A particle in a convex heptagon

The vertices are A(0, 0), B(2, 0), C(5, 1), D(7, 4), E(7, 5), F(1, 6) and G(0, 2). Bound the lowest eigenvalue λ of the continuum −∇² with hard walls.

Bounds are rounded outwards (lower ones down, upper ones up), and mean energies are rounded up. Gaps and errors come from the printed bounds.

Each side has a linear function d that vanishes on it, and a point's distance from it is d/|∇d|.

side | function | length | value at (3, 3) | length/distance
AB | d₁ = y | 2 | 3 | 2/3
BC | d₂ = 3y + 2 − x | √10 | 8 | 5/4
CD | d₃ = 2y + 13 − 3x | √13 | 10 | 13/10
DE | d₄ = 7 − x | 1 | 4 | 1/4
EF | d₅ = 37 − x − 6y | √37 | 16 | 37/16
FG | d₆ = 4x + 2 − y | √17 | 11 | 17/11
GA | d₇ = x | 2 | 3 | 2/3

The area is S = 30.5, the perimeter P = 21.974, and the last column adds up to Q = 7.9913. As 25d₂ + 11d₅ + 9d₆ = 475, the inradius is R ≤ 475/(25√10 + 11√37 + 9√17) ≤ 2.595. With j = 2.4048255… the first zero of J₀, the classical inequalities for convex regions give:

name | inequality | bound
Hersch | λ ≥ (π/2R)² | 0.3664
Makai | λ ≥ (πP/4S)² | 0.3201
Faber–Krahn | λ ≥ πj²/S | 0.5956
Pólya–Szegő | λ ≤ j²Q/2S | 0.7577
Pólya | λ ≤ (πP/2S)² | 1.281

Next, |∇ψ|² = (1/3)(∂xψ)² + (2/21)(∂xψ + 3∂yψ)² + (1/7)(2∂xψ − ∂yψ)². The longest chords in these directions are (13/2)×(1, 0) (between D and (1/2, 4)), (37/19)×(1, 3) (between A and (37/19, 111/19)) and (11/4)×(2, −1) (between F and (13/2, 13/4)). On a chord t×v, the squared derivative along v costs at least π²/t², so λ ≥ π²(4/507 + 722/28749 + 16/847) ≥ 0.5121.

Barta's bound is the infimum of −∇²φ/φ for a positive φ. With φ = d₁^0.4 d₂^0.6 d₃^0.4 d₄^0.5 d₅^0.9 d₆^0.9 d₇^0.1 that ratio is

0.24/d₁² + 2.4/d₂² + 3.12/d₃² + 0.25/d₄² + 3.33/d₅² + 1.53/d₆² + 0.09/d₇² − 1.44/(d₁d₂) − 0.64/(d₁d₃) + 4.32/(d₁d₅) + 0.72/(d₁d₆) − 4.32/(d₂d₃) − 0.6/(d₂d₄) + 18.36/(d₂d₅) + 7.56/(d₂d₆) + 0.12/(d₂d₇) − 1.2/(d₃d₄) + 6.48/(d₃d₅) + 10.08/(d₃d₆) + 0.24/(d₃d₇) − 0.9/(d₄d₅) + 3.6/(d₄d₆) + 0.1/(d₄d₇) − 3.24/(d₅d₆) + 0.18/(d₅d₇) − 0.72/(d₆d₇).

Exact Bernstein coefficients on 14 triangles show it to be at least 0.481. At (3.4, 2.8), where d = (2.8, 7, 8.4, 3.6, 16.8, 12.8, 3.4), it is 0.4829. This bound is below Faber–Krahn's.

Crouzeix–Raviart elements prove λ₂ ≥ 1.45, so Temple's bound is mean − variance/(1.45 − mean). The trial states are d₁d₂d₃d₄d₅d₆d₇ times a polynomial. The mean energy and variance below belong to the polynomial that is best for Temple, and Rayleigh's upper bound has its own.

degree | terms | mean | variance | Temple | Rayleigh | gap/Rayleigh | time
0 | 1 | 0.8883 | 0.571 | no bound | 0.8883 | – | 6 ms
1 | 3 | 0.7622 | 0.2959 | 0.3319 | 0.7454 | 55% | 8 ms
2 | 6 | 0.7962 | 0.25061 | 0.4128 | 0.7082 | 42% | 9 ms
4 | 15 | 0.7934 | 0.1931 | 0.4993 | 0.6821 | 27% | 10 ms
6 | 28 | 0.7861 | 0.1555 | 0.5518 | 0.6750 | 18% | 30 ms
8 | 45 | 0.7730 | 0.1281 | 0.5837 | 0.6728 | 13% | 50 ms

Lehmann–Goerisch with 956 quintic finite-element functions gives 0.6710459 ≤ λ ≤ 0.6710461. Measured from the latter, Temple's error at degree 8 is about 50 times Rayleigh's. At G, with 166.0°, ψ grows as r^1.08, but these polynomials as r².